Raising a lower bound one operator at a time: 11 electrons in 7 orbitals of NCl⁻ at 1.49 Å, in a state of higher spin

NCl⁻, with its nuclei 1.49 Å apart along z. We keep 11 electrons in 7 delocalized ROHF/cc-pVDZ orbitals of the doublet, named by their main parts, and freeze the other 14. Filled in the mean field: 1 = s(Cl) + σ(N–Cl), 2 = s(Cl) − σ(N–Cl), 3 = px(N) + px(Cl), 4 = py(Cl), 5 = px(N) − px(Cl). Half filled: 6 = py(N). Empty: 7 = σ*(N–Cl).

Let a_p and b_p remove an up and a down electron from orbital p, and E_pq = a_p†a_q + b_p†b_q. Then H = Σ h_pq E_pq + ½ Σ (pq|rs) (E_pq E_rs − δ_qr E_ps) is defined by these rounded integrals, with h_pq = h_qp and (pq|rs) = (qp|rs) = (rs|pq). Any others are set to zero. That can drop small repulsion integrals, apart from their mean field, which we add to h. With that and the rounding, this H is only a model of the active space. Energies are in millihartree.
h11 = −5481, h22 = −4795, h33 = −4425, h44 = −4418, h55 = −3963, h66 = −4002, h77 = −4226, h12 = 350, h17 = 169, h27 = 162, h35 = 40, h46 = −88
(11|11) = 604, (11|22) = 526, (11|33) = 494, (11|44) = 504, (11|55) = 423, (11|66) = 416, (11|77) = 537, (22|22) = 540, (22|33) = 446, (22|44) = 460, (22|55) = 402, (22|66) = 388, (22|77) = 491, (33|33) = 462, (33|44) = 426, (33|55) = 413, (33|66) = 383, (33|77) = 453, (44|44) = 500, (44|55) = 356, (44|66) = 350, (44|77) = 425, (55|55) = 483, (55|66) = 478, (55|77) = 483, (66|66) = 590, (66|77) = 519, (77|77) = 605
(12|12) = 131, (13|13) = 83, (14|14) = 92, (15|15) = 24, (16|16) = 16, (17|17) = 83, (23|23) = 32, (24|24) = 37, (25|25) = 34, (26|26) = 27, (27|27) = 103, (34|34) = 22, (35|35) = 115, (37|37) = 23, (46|46) = 49, (47|47) = 22, (56|56) = 23, (57|57) = 25, (67|67) = 28
(11|12) = −62, (11|17) = −58, (11|35) = −29, (22|27) = 16, (22|35) = −38, (22|46) = −22, (33|12) = −22, (33|17) = −36, (33|35) = −23, (44|12) = 13, (44|17) = −59, (44|27) = 25, (44|35) = −54, (44|46) = −41, (55|12) = −63, (55|17) = 33, (55|27) = −75, (55|35) = 78, (55|46) = 44, (66|12) = −104, (66|17) = 58, (66|27) = −115, (66|35) = 112, (66|46) = 85, (77|12) = −110, (77|17) = 26, (77|27) = −94, (77|35) = 61, (77|46) = 44
(12|17) = −15, (12|27) = 86, (12|35) = −81, (12|46) = −59, (13|15) = −24, (13|23) = 12, (13|25) = −42, (13|37) = −21, (13|57) = 22, (14|24) = 27, (14|26) = −36, (14|47) = −29, (14|67) = 14, (15|23) = −24, (15|37) = 15, (16|24) = −19, (16|67) = 16, (17|27) = −52, (17|35) = 54, (17|46) = 30, (23|25) = −12, (23|57) = −13, (25|57) = −14, (26|67) = −19, (27|35) = −81, (27|46) = −53, (35|46) = 59

Here we take a higher spin than the mean field has, and keep the same orbitals and geometry.

E₀ is the lowest energy of this finite-basis H for 11 electrons with total spin 3/2. ⟨H⟩ is linear in the moments γ_pq = ⟨E_pq⟩ and Γ(pq|rs) = ⟨E_pq E_rs⟩ − δ_qr γ_ps, the spin-free one- and two-electron reduced density matrices (RDMs). As H is real, we can take the state to be real, with γ_pq = γ_qp and Γ(pq|rs) = Γ(rs|pq) = Γ(qp|sr). Minimizing ⟨H⟩ over all values of the moments that meet a chosen set of necessary conditions is a semidefinite program, and gives a lower bound (the variational 2-RDM method, or bootstrap).

Our operators are the excitations E_pq, the triplet excitations M_pq = √6 b_p†a_q, the singlet pairs S_pq = b_q a_p + b_p a_q, the triplet pairs T_pq = √6 a_q a_p, the hole pairs S† and T†, and c_p = √2 a_p and c†. The square roots only clear fractions. Averaging a state over all directions of its spin leaves γ and Γ unchanged, so we always do so, for trial states too. Then γ and Γ determine the averages of our operators' products. Normal ordering gives
⟨E_pq†E_rs⟩ = δ_pr γ_qs + Γ(qp|rs)
⟨S_pq†S_rs⟩ = Γ(pr|qs) + Γ(ps|qr)
For holes, add 2δ_pq w_rs + 2δ_rs w_pq − δ_ps w_rq − δ_rq w_ps to each Γ(pq|rs), where w = δ − γ.

The N-representability conditions that we impose are:
- Sum rules, two for the number of electrons and one for the total spin: Σ γ_pp = 11, Σ_r Γ(pq|rr) = 10γ_pq and Σ Γ(pq|qp) = −46.
- Box bounds: 0 ≤ γ_pp ≤ 2, 0 ≤ Γ(pp|qq) ≤ 4, and any other γ is within ±1 and Γ within ±2.
- ⟨A†A⟩ ≥ 0 for each single operator A above.
- The square O†O has ⟨O†O⟩ ≥ 0 for every real combination O of the operators in a chosen basis, so that their moment matrix ⟨A†B⟩ is positive semidefinite. It has a block for each type of operator, and the constant 1 counts as type E. Complete blocks give the P (S, T), Q (S†, T†) and G (E, M) conditions.

This H is small enough to diagonalize, so we do that first. To make a trial state, we take the main kets of the exact lowest state, and optimize and round their amplitudes. This trial state, which we don't normalize, gives an upper bound. In its kets, pq creates the singlet pair a_p†b_q† + a_q†b_p†, pp creates a_p†b_p†, and a lone p creates a_p†.
ψ = 200|11 22 33 44 5 6 7⟩ + 33|11 22 44 55 3 6 7⟩ + 16|11 22 33 66 4 5 7⟩ − 15|11 22 55 66 3 4 7⟩ − 9|11 33 66 77 2 4 5⟩ + 9|11 44 55 77 2 3 6⟩ − 6|11 33 44 77 2 5 6⟩ + 5|22 33 66 77 1 4 5⟩ + 4|11 55 66 77 2 3 4⟩ − 4|22 44 55 77 1 3 6⟩
Its energy is U ≈ −26734.621, and its correlation energy, counted from the determinant of its most occupied natural orbitals, is 10.9. The orbitals hold 2.00, 1.99, 1.97, 1.99, 1.03, 1.01 and 1.01 electrons. By the gap we mean U minus the lower bound, and by a gain or loss a rise or fall of the lower bound. We also solve with complete blocks beforehand, and use that bound and E₀ to judge our progress and decide when to stop.

We start from 163 operators, and add 9 by a quick search that, after each solve, takes the candidate with the highest estimated gain per operator. That gives this basis:
Complete blocks: c, c†
Block E: all but E13, E14, E15, E16, E21, E31, E41, E51, E61 and E71
Block M: all but M13, M14, M15, M16, M31, M41, M51, M61 and M71
Block S: all but S12, S13, S14, S15, S16 and S17
Block S†: all but S13†, S14†, S15† and S16†
Block T: all but T12, T13, T14, T15, T16 and T17
Block T†: all but T13†, T14†, T15† and T16†
The bound is then −26745.20.

At each step we look for single operators or small groups that would rule out the current minimizer, and shortlist them, mainly by cheap estimates that use ψ. We try each candidate by solving again, and keep the one that raises the bound most per operator. Those that we show or work through are picked afterwards: the winner, and a sample that favours large gains and violations. Choices are made before rounding, and ties or very near ties are broken arbitrarily. Gains, losses and computed bounds follow from the rounded gaps, so a very small gain or loss shows as zero. Moments, matrix entries, weights and other diagnostics are each rounded from unrounded values, so they can disagree in the last digits, or show as zero when small. Numbers are computed in floating point unless they are called proved. Proved bounds are rounded outwards, and the windows between them come from the printed numbers, as do percentages. By the minimizer we mean the optimal moments, taken near their analytic centre if they aren't unique.

The dual solution is a certificate: it writes ⟨H⟩ as the bound plus nonnegative terms, such as weighted squares. A term's slack is its value in ψ, so the slacks add up to the gap and show where the bound, or ψ, falls short. In a tight certificate, an operator's square can therefore have a large weight only if the operator nearly annihilates ψ. A certificate's split into squares isn't unique, so squares that we quote in different places can come from different splits. If a square averages to −v at the minimizer, forcing it up to zero should raise the bound by about kv²/2, where k is its stiffness. A new operator often gains more than that, since it allows other squares too. One extra solve gives the stiffness of every square: 1/k = gᵀ(∇²Φ)⁻¹g, where g is the gradient of that average with respect to the independent moments, and Φ = −μ Σ log det is the interior-point solver's barrier, summed over the blocks and scalar inequalities, at the central path's point with μ = gap/200.

Step 1. The gap is 10.58. We try 22 candidates, and show 8.
add | lowest eigenvector of the enlarged matrix | eigenvalue −v | eigenvector's square in ψ | k | kv²/2 | gain
E21 | 0.7 E21 − 0.6 E35 − 0.4 E46 + 0.1 E55 + … | −0.12 | 0.004 | 990 | 7.1 | 6.51
M15 | 0.7 M23 + 0.7 M15 + 0.1 M25 + … | −0.13 | 0.007 | 250 | 2.1 | 1.98
M16 | 0.7 M24 + 0.7 M16 − 0.2 M26 − 0.05 M76 + … | −0.081 | 0.013 | 230 | 0.75 | 0.91
S13† | 0.7 S13† + 0.6 S57† − 0.4 S25† + 0.07 S37† + … | −0.11 | 0 | 310 | 1.9 | 3.66
S14† | 0.7 S14† + 0.6 S67† − 0.4 S26† − 0.1 S47† + … | −0.060 | 0 | 250 | 0.45 | 1.60
S16† | 0.7 S16† + 0.7 S67† + 0.1 S26† − 0.08 S47† + … | −0.14 | 0 | 540 | 5.3 | 3.39
T13† | 0.7 T13† − 0.7 T25† − 0.1 T23† + 0.05 T57† + … | −0.15 | 0.008 | 200 | 2.3 | 1.64
T14† | 0.7 T14† − 0.7 T26† + 0.04 T47† + 0.03 T24† + … | −0.093 | 0.0017 | 190 | 0.82 | 1.32
We keep E21, which moves an electron from s(Cl) + σ(N–Cl) to s(Cl) − σ(N–Cl). Since E21 puts an electron into the nearly full s(Cl) − σ(N–Cl), it nearly annihilates ψ, and its square averages to only 0.0051 there. The new certificate has E21 in the square of E27 − 0.78 E17 + 0.54 E21 − 0.33 E35 − 1.56 + …, with weight 301, and its cross terms with E21 supply −107 of the coefficient −162 of Γ(12|35) in ⟨H⟩.

Step 2. The gap is 4.07. We try 18 candidates, and show 6.
Terms with most slack, taking at most one from each block: the square of M17 + 0.57 M27 − 0.12 M12 + 0.11 M44 + … with weight 151 has 1.8; the square of E27 − 0.92 E17 − 0.46 E35 + 1.78 + … with weight 328 has 0.5.
The off-diagonal moments that lower the minimizer's energy most, relative to ψ, are Γ(16|67) = −0.07 (0.00 in ψ; coefficient 32 in ⟨H⟩, counting every term with this moment), Γ(35|66) = −0.178 (−0.170 in ψ; coefficient 224 in ⟨H⟩) and γ46 = 0.099 (0.089 in ψ; coefficient −176 in ⟨H⟩).
The minimizer has Γ(16|67) = −0.07 (0.00 in ψ; coefficient 32 in ⟨H⟩). For A = E16 and B = E76,
⟨A†A⟩ = γ66 + Γ(16|61) = 0.00
⟨A†B⟩ = Γ(16|67) = −0.066, ⟨B†B⟩ = γ66 + Γ(67|76) = 0.01
So O = A + 0.9B has ⟨O†O⟩ = −0.11, against 0.013 in ψ.
Adding E16 would give the enlarged matrix the lowest eigenvalue −0.070, whose eigenvector's square has stiffness 820, which suggests a gain of 2.0. It gains 1.44.
Other candidates:
add | eigenvector | −v | in ψ | k | kv²/2 | gain
E13 | 0.7 E13 − 0.6 E25 + 0.3 E75 − 0.1 E23 + … | −0.0090 | 0.00020 | 7700 | 0.31 | 0.45
M15 | 0.7 M15 + 0.7 M25 + 0.05 M23 + … | −0.038 | 0.0024 | 620 | 0.45 | 0.42
S13† | 0.7 S13† + 0.7 S57† + 0.1 S37† − 0.07 S25† + … | −0.054 | 0 | 340 | 0.50 | 0.67
S16† | 0.7 S16† + 0.7 S67† + 0.2 S26† − 0.07 S47† + … | −0.074 | 0 | 780 | 2.1 | 1.58
T15† | 0.7 T25† + 0.7 T15† + 0.2 T23† + … | −0.036 | 0.0007 | 600 | 0.39 | 0.42
We keep S16†, which puts a singlet pair into s(Cl) + σ(N–Cl) and py(N). The new certificate has S16† in the square of S16† − 0.08 S47† − 0.03 S24† + 0.019 S67†, with weight 590, and its cross terms with S16† supply 23 of the coefficient 32 of Γ(16|67) in ⟨H⟩.

Step 3. The gap is 2.490. We try 15 candidates.
Slack in each block or other part of the certificate, leaving out any that rounds to zero: single operators 0.03, E 0.85, M 1.61.
Terms with most slack: the square of M17 − 0.64 M12 + 0.62 M27 − 0.43 M21 + … with weight 99 has 1.3; the square of E46 + E17 + 0.96 E35 − 4.65 + … with weight 138 has 0.38.
Off the diagonal, the energy is lowered most by Γ(15|37) = −0.03 (0.02 in ψ; coefficient 30 in ⟨H⟩), γ46 = 0.096 (0.089 in ψ; coefficient −176 in ⟨H⟩) and Γ(17|46) = −0.046 (−0.024 in ψ; coefficient 60 in ⟨H⟩).
As a check, we then solve for each operator not yet in block E, with these gains: E13 → 0.333; E14 → 0.000; E15 → 0.479; E16 → 0.174; E31 → 0.000; E41 → 0.000; E51 → 0.008; E61 → 0.000; E71 → 0.583.
And for each not yet in block M: M13 → 0.000; M14 → 0.000; M15 → 0.408; M16 → 0.000; M31 → 0.000; M41 → 0.000; M51 → 0.000; M61 → 0.000; M71 → 0.026.
And for each not yet in block S†: S13† → 0.803; S14† → 0.339; S15† → 0.616.
And for each not yet in block T†: T13† → 0.287; T14† → 0.270; T15† → 0.414; T16† → 0.019.
The best of these is also the best of our candidates. We keep S13†, which puts a singlet pair into s(Cl) + σ(N–Cl) and px(N) + px(Cl). Since S13† puts an electron into the nearly full s(Cl) + σ(N–Cl), it nearly annihilates ψ, and its square averages to about 0 there. The new certificate has S13† in the square of S13† − 0.04 S37† − 0.04 S25† + 0.022 S57† + …, with weight 679, and its cross terms with S13† supply all of the coefficient 30 of Γ(15|37) in ⟨H⟩.

Step 4. The gap is 1.687. We try 16 candidates, and show 7.
Slack by part: single operators 0.01, E 0.82, M 0.85, T† 0.01.
Terms with most slack: the square of M12 − 0.79 M17 + 0.57 M11 + 0.56 M22 + … with weight 74 has 0.45; the square of E46 + 0.92 E66 + 0.92 E35 − 4.52 + … with weight 162 has 0.35.
Off the diagonal, the energy is lowered most by γ46 = 0.097 (0.089 in ψ; coefficient −176 in ⟨H⟩), Γ(35|66) = −0.176 (−0.170 in ψ; coefficient 224 in ⟨H⟩), Γ(17|46) = −0.044 (−0.024 in ψ; coefficient 60 in ⟨H⟩) and Γ(35|46) = −0.082 (−0.072 in ψ; coefficient 118 in ⟨H⟩).
The minimizer has Γ(25|37) = −0.046 (−0.042 in ψ; coefficient 0 in ⟨H⟩). For A = E37, B = E57, C = E31 and D = E52,
⟨A†A⟩ = γ77 + Γ(37|73) = 0.00289
⟨A†B⟩ = Γ(37|75) = −0.00053, ⟨B†B⟩ = γ77 + Γ(57|75) = 0.0041
⟨A†C⟩ = γ17 + Γ(13|37) = 0.0025, ⟨B†C⟩ = Γ(13|57) = −0.0030, ⟨C†C⟩ = γ11 + Γ(13|31) = 0.037
⟨A†D⟩ = Γ(25|37) = −0.0464, ⟨B†D⟩ = γ27 + Γ(25|57) = 0.0361, ⟨C†D⟩ = Γ(13|52) = 0.006, ⟨D†D⟩ = γ22 + Γ(25|52) = 0.959
So O = A − 0.5B − 0.1C + 0.07D has ⟨O†O⟩ = −0.00039, against 0.00016 in ψ.
Adding E31 would give eigenvalue −0.00032 and stiffness 170000, so we expect 0.009. It gains 0.004.
Other candidates:
add | eigenvector | −v | in ψ | k | kv²/2 | gain
E13 | 0.7 E25 − 0.7 E13 − 0.1 E75 + 0.09 E23 + … | −0.0045 | 0.00002 | 20000 | 0.20 | 0.232
E71 | 0.9 E46 + 0.3 E35 + 0.3 E21 + 0.05 E71 + … | −0.0026 | 0.00067 | 110000 | 0.37 | 0.509
M15 | 0.7 M15 + 0.7 M25 + … | −0.026 | 0.0014 | 710 | 0.24 | 0.188
S14† | 0.7 S14† + 0.7 S67† − 0.2 S26† − 0.1 S47† + … | −0.033 | 0 | 180 | 0.10 | 0.476
S15† | 0.7 S15† − 0.7 S25† + 0.2 S57† − 0.1 S23† + … | −0.029 | 0 | 930 | 0.39 | 0.472
T14† | 0.7 T14† + 0.6 T26† − 0.3 T47† − 0.07 T67† + … | −0.0090 | 0.00036 | 9000 | 0.36 | 0.303
We keep E71, which moves an electron from s(Cl) + σ(N–Cl) to σ*(N–Cl).

Step 5. The gap is 1.178. We try 17 candidates, and show 10.
Terms with most slack: the square of M12 − 0.81 M17 + 0.6 M11 + 0.47 M22 + … with weight 83 has 0.38; the square of E27 − 0.83 E17 − 0.49 E35 + 2.29 + … with weight 330 has 0.17.
(a) The minimizer has Γ(15|52) = 0.023 (−0.001 in ψ; coefficient 0 in ⟨H⟩). For A = S15† and B = S25†,
⟨A†A⟩ = 2 − γ11 − γ55 + Γ(11|55) + Γ(15|51) = 0
⟨A†B⟩ = −γ12 + Γ(12|55) + Γ(15|52) = 0.024, ⟨B†B⟩ = 2 − γ22 − γ55 + Γ(22|55) + Γ(25|52) = 0
So O = A − B has ⟨O†O⟩ = −0.048, against 0 in ψ.
Adding S15† would give eigenvalue −0.026 and stiffness 1000, so we expect 0.34. It gains 0.391.
(b) The minimizer has Γ(15|52) = 0.023 (−0.001 in ψ; coefficient 0 in ⟨H⟩), γ55 = 1.038, Γ(15|51) = −1.038 and Γ(25|52) = −1.035. For O = E15 − 0.9 E25,
⟨O†O⟩ = [γ55 + Γ(15|51)] + 0.81[γ55 + Γ(25|52)] − 1.8Γ(15|52) = 0.000 + 0.002 − 0.041 = −0.039, against 0.0038 in ψ.
Adding E15 would give eigenvalue −0.023 and stiffness 990, so we expect 0.26. It gains 0.234.
(c) The minimizer has Γ(16|47) = 0.012 (0.024 in ψ; coefficient 0 in ⟨H⟩) and Γ(17|46) = −0.034 (−0.024 in ψ; coefficient 60 in ⟨H⟩). For A = S14† and B = S67†,
⟨A†A⟩ = 2 − γ11 − γ44 + Γ(11|44) + Γ(14|41) = 0
⟨A†B⟩ = Γ(16|47) + Γ(17|46) = −0.022, ⟨B†B⟩ = 2 − γ66 − γ77 + Γ(66|77) + Γ(67|76) = 0
So O = A + B has ⟨O†O⟩ = −0.044, against 0 in ψ.
Adding S14† would give eigenvalue −0.024 and stiffness 240, so we expect 0.069. It gains 0.500.
Gains from other candidates: E16 → 0.273; M15 → 0.143; M16 → 0.133; T13† → 0.081; T14† → 0.237; T15† → 0.205; T16† → 0.017.
We keep S14†, which puts a singlet pair into s(Cl) + σ(N–Cl) and py(Cl).

Step 6. The gap is 0.678. We try 14 candidates, and show 7.
The minimizer has Γ(15|52) = 0.022 (−0.001 in ψ; coefficient 0 in ⟨H⟩). For A = S15† and B = S25†,
⟨A†A⟩ = 2 − γ11 − γ55 + Γ(11|55) + Γ(15|51) = 0
⟨A†B⟩ = −γ12 + Γ(12|55) + Γ(15|52) = 0.024, ⟨B†B⟩ = 2 − γ22 − γ55 + Γ(22|55) + Γ(25|52) = 0
So O = A − B has ⟨O†O⟩ = −0.048, against 0 in ψ.
Adding S15† would give eigenvalue −0.027 and stiffness 960, so we expect 0.35. It gains 0.420.
Other candidates:
add | eigenvector | −v | in ψ | k | kv²/2 | gain
E13 | 0.7 E13 − 0.7 E25 + 0.2 E75 − 0.1 E23 + … | −0.0044 | 0.00005 | 21000 | 0.20 | 0.274
E15 | 0.7 E15 − 0.6 E25 + 0.2 E75 − 0.04 E23 + … | −0.025 | 0.0008 | 1100 | 0.34 | 0.263
E16 | 0.9 E16 + 0.4 E26 + 0.1 E24 − 0.06 E76 + … | −0.00067 | 0.000078 | 69000 | 0.015 | 0.024
M15 | 0.8 M15 + 0.7 M25 + … | −0.022 | 0.0013 | 300 | 0.073 | 0.139
T13† | 0.8 T13† + 0.5 T23† − 0.3 T25† + 0.1 T37† + … | −0.0023 | 0.00012 | 29000 | 0.077 | 0.081
T14† | T14† − 0.1 T26† + 0.1 T47† + … | −0.0016 | 0.00013 | 32000 | 0.041 | 0.037
We keep S15†, which puts a singlet pair into s(Cl) + σ(N–Cl) and px(N) − px(Cl).

With 6 operators added, the bound is −26734.879 and the gap is 0.258. We stop here, because little is left to gain in this way.

To judge what completing one block would gain, we can add up kv²/2 over the negative eigenvectors that it would have at the last minimizer:
block | lowest eigenvalue | Σ kv²/2 | gain
E | −0.00049 | 0.033 | 0.037
M | −0.000040 | <0.001 | 0.001
S | 0.012 | 0 | 0.000
T | 2.0 | 0 | 0.000
T† | −0.0011 | 0.023 | 0.042
Completing every block, which gives all of P, Q and G, would leave a gap of 0.215. Adding the T1 and T2 conditions as well, ⟨O†O + OO†⟩ ≥ 0 for every cubic O, would leave 0.188.

A cheaper search takes the candidate with the highest score per operator at each step, without trying the others. Let −v be the lowest eigenvalue that the candidate's block would have at the minimizer, and s the average in ψ of that eigenvector's square. To offset the factors √6, we divide the violations in blocks M, T and T† by 3 before comparing them. From the same start, each score picks up to 6 operators, and stops sooner if it finds no candidate that fits. These are its picks, and the gap after each:
By the violation v: S16† → 7.19; S13† → 3.74; S14† → 2.028; S15† → 1.158; E21 → 0.704; E71 → 0.258.
By the relative violation v/(v + s): S13† → 6.92; S14† → 3.72; S15† → 2.845; S16† → 1.158; T14† → 0.963; T15† → 0.905.
By their product v²/(v + s): S16† → 7.19; S13† → 3.74; S14† → 2.028; S15† → 1.158; E21 → 0.704; E71 → 0.258.
By the estimate kv²/2, capped at gap × v/(v + s): E21 → 4.07; S16† → 2.490; M15 → 2.082; S13† → 1.499; E16 → 1.168; E71 → 0.696.
The search above left 0.258 after 6 operators.

The sum-of-squares certificate for the conditions that we chose, rounded to rational numbers and verified in exact arithmetic, proves E₀ ≥ −26734.880. These are some of its main squares:
weight | operator | slack
739 | E17 + 0.45 E22 + 0.44 E66 − 3.52 + … | 0.108
699 | E27 + 0.55 E12 − 0.22 E77 + 0.56 + … | 0.036
323 | E46 + 0.15 E35 + 0.12 E66 − 0.21 + … | 0.033
216 | E35 − 0.55 E44 − 0.52 E55 + 2.03 + … | 0.029
67 | E36 + 0.93 E45 + 0.47 E43 − 0.3 E56 + … | 0.017
57 | T23† − 0.3 T25† − 0.15 T37† + 0.08 T57† | 0.0003
To see why E46 and the constant go together, note that E46|11 22 33 66 4 5 7⟩ = |11 22 33 44 5 6 7⟩. These kets have amplitudes 16 and 200 in ψ, so they cancel in E46 − 0.08. Its square averages to 0.0066 in ψ, against 0.014 for E46 alone.

With the trial state, we have proved −26734.880 ≤ E₀ ≤ −26734.621, a window of 0.259, or 2.4% of ψ's correlation energy. Our earlier diagonalization gave E₀ ≈ −26734.809, so the lower bound is off by 0.071 and the upper by 0.188.